Handy–Bessis bounds for the potential 0.5r² + 0.5r⁴ + 0.1r⁶ (three dimensions, ℓ = 3)

A particle in three dimensions has H = p² + V(r), with V = 0.5r² + 0.5r⁴ + 0.1r⁶ and ħ = 2m = 1. Its angular momentum is ℓ = 3. Bound the lowest level of this sector, E₀.

Bounds, including derived ones, are rounded outwards (lower ones down, upper ones up). Widths and widening factors come from the printed numbers.

The reduced radial function u obeys −u″ + Uu = Eu, with U = 12r⁻² + 0.5r² + 0.5r⁴ + 0.1r⁶, and vanishes at the origin like r⁴. The lowest state has no node, so μₜ = ∫rᵗ Gu dr, with G = r⁴, are the moments of a positive measure. For a test function Gh, (H − E)Gh = GR with
  R = −h″ − 8r⁻¹h′ + (0.1r⁶ + 0.5r⁴ + 0.5r² − E)h.
At E = E₀, ∫GRu dr = 0. Taking h = rᵗ gives
  0.1μₜ₊₆ + 0.5μₜ₊₄ + 0.5μₜ₊₂ − Eμₜ − t(t + 7)μₜ₋₂ = 0
With μ₀ = 1, in terms of E, μ₁, μ₋₁, μ₂, μ₃, μ₄ and μ₅,
  μ₆ = 10E − 5μ₂ − 5μ₄
  μ₇ = 10Eμ₁ + 80μ₋₁ − 5μ₃ − 5μ₅
  μ₈ = 180 − 50E + 25μ₂ + 10Eμ₂ + 20μ₄
  μ₉ = 300μ₁ − 50Eμ₁ − 400μ₋₁ + 25μ₃ + 10Eμ₃ + 20μ₅

Their Hankel matrix must be positive, also when weighted by r⁻¹. For instance,
  μ₄μ₆ − μ₅² = 10Eμ₄ − 5μ₂μ₄ − 5μ₄² − μ₅² ≥ 0
  μ₅μ₇ − μ₆² = −100E² + 100Eμ₂ + 100Eμ₄ + 10Eμ₁μ₅ − 25μ₂² − 50μ₂μ₄ − 5μ₃μ₅ − 25μ₄² − 5μ₅² + 80μ₅μ₋₁ ≥ 0
Where that fails, some h has R > 0, which the integral above forbids at E₀. At E = 11.5,
  h = r² − 4.4r + 5
  h′ = 2r − 4.4
  h″ = 2
  R = 0.1r⁸ − 0.44r⁷ + r⁶ − 2.2r⁵ + 3r⁴ − 2.2r³ − 9r² + 50.6r − 75.5 + 35.2r⁻¹
R is positive for r > 0, with minimum 0.21 at r ≈ 2.17. As h > 0 too, the local energy E + R/h exceeds E, and E₀ > 11.5 (Barta).
At E = 15.04,
  h = r⁶ − 13.5r⁵ + 73.3r⁴ − 201r³ + 281.7r² − 170.02r + 16.01
  h′ = 6r⁵ − 67.5r⁴ + 293.2r³ − 603r² + 563.4r − 170.02
  h″ = 30r⁴ − 270r³ + 879.6r² − 1206r + 563.4
  R = 0.1r¹² − 1.35r¹¹ + 7.83r¹⁰ − 26.85r⁹ + 65.32r⁸ − 124.252r⁷ + 164.061r⁶ + 17.53r⁵ − 1031.577r⁴ + 3748.03r³ − 7453.963r² + 8587.1008r − 5311.3904 + 1360.16r⁻¹
R is positive for r > 0, with minimum 0.014 at r ≈ 1.79. Here h changes sign at r ≈ 0.114 and 2.41. Kept only where h < 0, so that hR < 0, the test function is a trial state of energy below E, so E₀ < 15.04.
The table has the best bounds found as more moments are used, each with an exactly checked h. Diagonalization guides the search for E. The interval's width is relative to the first excitation energy in this sector, E₁ − E₀ ≈ 10.9.

moments up to | matrix size | E₀ | width | seconds
r⁶ | 4 | ≥ −0.1 | — | 0.07
r⁸ | 5 | ≥ 11.8 | — | 0.06
r¹⁰ | 6 | [14.0, 19.7] | 0.52 | 0.09
r¹² | 7 | [14.48, 14.99] | 0.047 | 0.1
r¹⁴ | 8 | [14.823, 14.93] | 0.0098 | 0.1
r¹⁶ | 9 | [14.828, 14.8446] | 0.0015 | 0.2
r²⁰ | 11 | [14.84117, 14.84167] | 4.6×10⁻⁵ | 0.2
r²⁴ | 13 | [14.841539, 14.8415538] | 1.4×10⁻⁶ | 0.4
r²⁸ | 15 | [14.8415487, 14.8415493] | 5.5×10⁻⁸ | 0.5

With moments up to r¹²: leaving out the matrix weighted by r⁻¹ widens the interval to [7.3, 23.7], by a factor of 32. Any positive factor may multiply both the measure and the test function, which changes the recursion. With moments up to r¹², and factors scaled to the diagonalized state's size:

factor | E₀ | width
exp(−1.3r) | [14.75, 15.25] | 0.046
exp(−3r) | [14.53, 14.97] | 0.040
exp(−10r) | [10.7, 23.1] | 1.1
exp(−0.5r²) | [14.796, 14.91] | 0.010
exp(−r²) | [14.825, 14.882] | 0.0052
exp(−3r²) | [−30.1, 17.7] | 4.4

With the factor exp(−r²),
  R = −h″ + (4r − 8r⁻¹)h′ + (0.1r⁶ + 0.5r⁴ − 3.5r² + 18 − E)h
  0.1μₜ₊₆ + 0.5μₜ₊₄ − 3.5μₜ₊₂ + [2(2t + 9) − E]μₜ − t(t + 7)μₜ₋₂ = 0
At E = 14.6,
  h = r⁴ − 6.6r³ + 14r² − 11.9r + 7.7
  h′ = 4r³ − 19.8r² + 28r − 11.9
  h″ = 12r² − 39.6r + 28
  R = 0.1r¹⁰ − 0.66r⁹ + 1.9r⁸ − 4.49r⁷ + 4.27r⁶ + 17.15r⁵ − 25.75r⁴ − 59.99r³ + 88.65r² + 109.94r − 225.82 + 95.2r⁻¹
R is positive for r > 0, with minimum 0.21 at r ≈ 1.65. Also h > 0, so E₀ > 14.6.
At E = 15.1,
  h = r⁴ + 10r³ − 20r² − 4r − 46
  h′ = 4r³ + 30r² − 40r − 4
  h″ = 12r² + 60r − 40
  R = 0.1r¹⁰ + r⁹ − 1.5r⁸ + 4.6r⁷ − 18.1r⁶ − 37r⁵ + 65.9r⁴ + 163r³ − 101r² − 327.6r + 226.6 + 32r⁻¹
R is positive for r > 0, with minimum 2.5 at r ≈ 1.16. Here h changes sign at r ≈ 2.40, so E₀ < 15.1.

moments up to | E₀ with this factor | width | seconds
r⁶ | ≥ 13.7 | — | 0.06
r⁸ | [13.7, 15.32] | 0.15 | 0.08
r¹⁰ | [14.69, 15.04] | 0.032 | 0.08
r¹² | [14.825, 14.882] | 0.0052 | 0.1
r¹⁴ | [14.833, 14.8428] | 9.0×10⁻⁴ | 0.1
r¹⁶ | [14.84128, 14.8428] | 1.4×10⁻⁴ | 0.2
r²⁰ | [14.841524, 14.841561] | 3.4×10⁻⁶ | 0.2
r²⁴ | [14.8415481, 14.8415492] | 1.0×10⁻⁷ | 0.4

Together, these bounds put E₀ in [14.8415487, 14.8415492]. E₀ is concave in the coefficient of r⁶ in V, with slope ⟨r⁶⟩. The same method gives E₀ ≥ 14.560268 at 0.08 and E₀ ≥ 15.102609 at 0.12. The chords to E₀ ≤ 14.8415492 at 0.1 put ⟨r⁶⟩ in [13.0, 14.1], and diagonalization gives 13.5.

Perturbation theory about the oscillator 4r², whose lowest state is r⁴ exp(−r²), multiplies that state by 1 + h₁ + h₂ + …, with
  h₁ = (591r² − 198r⁴ − 16r⁶)/3840
  h₂ = (7794315r² + 2846025r⁴ − 704580r⁶ + 161220r⁸ + 33984r¹⁰ + 1280r¹²)/147456000
Its partial sums, of the terms as rounded, compare with the best bounds on E₀ as follows.

order | energy term | sum | (sum − nearer bound)/(E₁ − E₀)
0 and 1 | 9747/640 ≈ 15.230 | 15.230 | 0.036
2 | ≈ −0.951 | 14.279 | −0.052
3 | ≈ 1.789 | 16.068 | 0.11
4 | ≈ −4.696 | 11.372 | −0.32
5 | ≈ 15.564 | 26.936 | 1.1
6 | ≈ −62.362 | −35.426 | −4.6

Let E* be the lowest level for ℓ = 4. With test functions r⁵ exp(−r²) h,
  R = −h″ + (4r − 10r⁻¹)h′ + (0.1r⁶ + 0.5r⁴ − 3.5r² + 22 − E)h
  0.1μₜ₊₆ + 0.5μₜ₊₄ − 3.5μₜ₊₂ + [2(2t + 11) − E]μₜ − t(t + 9)μₜ₋₂ = 0
  μ₆ = −220 + 10E + 35μ₂ − 5μ₄
  μ₇ = −260μ₁ + 10Eμ₁ + 100μ₋₁ + 35μ₃ − 5μ₅
  μ₈ = 1320 − 50E − 475μ₂ + 10Eμ₂ + 60μ₄
At E = 19.1,
  h = r⁴ − 6.4r³ + 13.4r² − 11.74r + 7.4
  h′ = 4r³ − 19.2r² + 26.8r − 11.74
  h″ = 12r² − 38.4r + 26.8
  R = 0.1r¹⁰ − 0.64r⁹ + 1.84r⁸ − 4.374r⁷ + 3.94r⁶ + 16.53r⁵ − 24.3r⁴ − 54.27r³ + 68.16r² + 149.394r − 273.34 + 117.4r⁻¹
R is positive for r > 0, with minimum 0.025 at r ≈ 1.69. Also h > 0, so E* > 19.1.
At E = 19.7,
  h = r² − 2.4r − 0.1
  h′ = 2r − 2.4
  h″ = 2
  R = 0.1r⁸ − 0.24r⁷ + 0.49r⁶ − 1.2r⁵ − 3.55r⁴ + 8.4r³ + 10.65r² − 15.12r − 22.23 + 24r⁻¹
R is positive for r > 0, with minimum 0.10 at r ≈ 1.27. Here h changes sign at r ≈ 2.44, so E* < 19.7.
Moments up to r²⁴ put E* in [19.2248037, 19.2248047], and E* − E₀ in [4.3832545, 4.3832560].